Bosons with three-body repulsion on the striped square lattice at filling 1/2

Each site of the infinite striped square lattice (rows of A sites alternate with rows of B sites) holds any number of bosons, n = b†b. An A site (1/2 of all) has 2 AA bonds and 2 AB bonds, and a B site has 2 AB bonds and 2 BB bonds.
H = −Σ_AA K_ij − ½ Σ_AB K_ij − Σ_BB K_ij + Σ u_i, with K_ij = b_i†b_j + h.c. and u = (4/3)n(n − 1)(n − 2), to which B sites add (3/2)n.
Bound e, the lowest energy per site at mean density ⟨n⟩ = 1/2.

Bounds and percentage ranges are rounded outwards (lower ends down, upper ends up). Gaps and other percentages come from the printed numbers.

Anderson's bound writes H as a sum of overlapping cluster Hamiltonians h, each at least its lowest level. A chemical potential handles the density: replacing u by v = u + 2.34n shifts e by 1.17. Each h conserves N = Σ n, so small N can be diagonalized (levels at or near the minimum are rounded down, to certified floors). For the tail of large N, h is bounded by a sum of one-site floors, since ±K_ij ≤ n_i + n_j.
An AA bond has h = −K₁₂ + (1/3)(v₁ + v₂). On |1, 1⟩, |2, 0⟩ (symmetrized) it is [1.56, −2; −2, 1.56]. For N = 0…4 the lowest levels are 0, −0.22, −0.4401, −0.233, 0.641. For whole n the floor is (4/9)n³ − (4/3)n² + (301/450)n ≥ 2n − 4.44 on each end, so h ≥ 2N − 8.88, which is at least 1.12 from N = 5 on.
An AB bond, from A to B, has h = −½K₁₂ + (1/6)v₁ + (1/6)v₂. On |0, 2⟩, |1, 1⟩, |2, 0⟩ it is [1.28, −½√2, 0; −½√2, 1.03, −½√2; 0, −½√2, 0.78]. For N = 0…3 the lowest levels are 0, −0.0004, −0.0008, 0.241. For whole n the floor is (2/9)n³ − (2/3)n² + (301/900)n ≥ 0.2n − 0.62 on A and (2/9)n³ − (2/3)n² + (263/450)n ≥ 0.2n − 0.12 on B, so h ≥ 0.2N − 0.74, which is at least 0.06 from N = 4 on.
A BB bond has h = −K₁₂ + (1/3)(v₁ + v₂). On |1, 1⟩, |2, 0⟩ (symmetrized) it is [2.56, −2; −2, 2.56]. For N = 0…2 the lowest levels are 0, 0.28, 0.56. For whole n the floor is (4/9)n³ − (4/3)n² + (263/225)n ≥ 0 on each end, so h ≥ 0 for all N.
So e ≥ −1.17 + 1/2 × (−0.4401) − 0.0008 + 1/2 × 0 ≥ −1.391.

Trial states bound e from above. The best Gutzwiller product of one-site states that was found has probabilities P(0), P(1), … ≈ 0.435, 0.410, 0.147, 0.008, <0.001, … with |⟨b⟩| = 0.83 on A, and 0.759, 0.213, 0.027, 0.001, <0.001, … with |⟨b⟩| = 0.52 on B. From its unrounded amplitudes, on-site energy 0.242 and hopping −1.393 give e ≤ −1.151. Products of clusters of 2 sites, holding 1/2 of the AA bonds and 1/2 of the BB bonds, give −1.156. Those of 4 sites, holding 3/4 of the AA bonds and 3/4 of the BB bonds, give −1.159.

In the table, a cluster's bonds first have equal weights within a class, each with its share of its ends. Then each u, n and bond gets its own weight. The chemical potential is optimized for every entry. Sectors up to the listed N are certified one by one, on symmetric states, which hold the lowest level by Perron–Frobenius. A star is all the bonds at one site. Gaps from the reweighted bounds to −1.159 are relative to T = 1.39, the size of the hopping energy in the cluster product.
clusters | sites | N ≤ | states in the largest sector | e ≥ (equal) | e ≥ (reweighted) | gap | seconds
bonds | 2, 2, 2 | 24 | 25 | −1.391 | −1.251 | 6.6% | 0.3
4-rings | 4 | 10 | 146 | −1.251 | −1.251 | 6.6% | 0.1
stars | 5, 5 | 13 | 756 | −1.270 | −1.215 | 4.0% | 2
two 4-rings on one bond | 6, 6, 6 | 15 | 7872 | −1.226 | −1.212 | 3.8% | 6

Once averaged over the lattice's symmetries, a state has the same ⟨n⟩, ⟨u⟩ and ⟨K⟩ throughout each class, and reweighting exploits that. The optimum of the equally weighted two 4-rings on one bond has these uncertified averages (leaving out a cluster whose bonds' best weights are nearly 0, where any missing share lies):
part | averages | its best share of the class's u or K
α: 2 A sites of degree 2 | ⟨n⟩ = 0.79, ⟨u⟩ = 0.03 | 0.27
β: 1 A site of degree 3 | ⟨n⟩ = 0.86, ⟨u⟩ = 0.05 | 0.31
γ: 2 B sites of degree 2 | ⟨n⟩ = 0.19, ⟨u⟩ = 0.29 | <0.01
δ: 1 B site of degree 3 | ⟨n⟩ = 0.18, ⟨u⟩ = 0.27 | 0.02
2 AA bonds α–β | ⟨K⟩ = 1.61 | 0.71
2 AB bonds α–γ | ⟨K⟩ = 0.78 | 0.09
1 AB bond β–δ | ⟨K⟩ = 0.77 | 0.08
2 BB bonds δ–γ | ⟨K⟩ = 0.37 | <0.01
ε: 4 A sites of degree 2 | ⟨n⟩ = 0.85, ⟨u⟩ = 0.03 | 0.42
ζ: 2 B sites of degree 3 | ⟨n⟩ = 0.30, ⟨u⟩ = 0.46 | 0.98
2 AA bonds ε–ε | ⟨K⟩ = 1.68 | 0.29
4 AB bonds ε–ζ | ⟨K⟩ = 0.97 | 0.83
1 BB bond ζ–ζ | ⟨K⟩ = 0.61 | 1.00
After reweighting, ⟨u⟩ = 0.03 on A sites, ⟨u⟩ = 0.35 on B sites, ⟨K⟩ = 1.51 on AA bonds, ⟨K⟩ = 0.83 on AB bonds and ⟨K⟩ = 0.46 on BB bonds. Leaving the weights of n, of u or of the bonds unoptimized gives −1.215, −1.215 or −1.217. With all weights free, also making equivalent sites agree on every P(n) up to n = 4 gives −1.211. Thus −1.211 ≤ e ≤ −1.159, and the Gutzwiller bound is too high by 0.57% to 4.4% of T.

With the hopping scaled by s, using reweighted stars:
s | e ≥ | Gutzwiller e ≤ | its largest |⟨b⟩|
1/4 | −0.247 | −0.210 | 0.88
1/2 | −0.542 | −0.487 | 0.88
3/4 | −0.869 | −0.808 | 0.85
5/4 | −1.571 | −1.503 | 0.82
3/2 | −1.932 | −1.861 | 0.80
2 | −2.663 | −2.587 | 0.79
As e is concave in s, the true hopping energy at s = 1 is at least (−2.663 + 1.159)/1 = −1.504 and at most (−1.159 + 0.542)/0.5 = −1.234.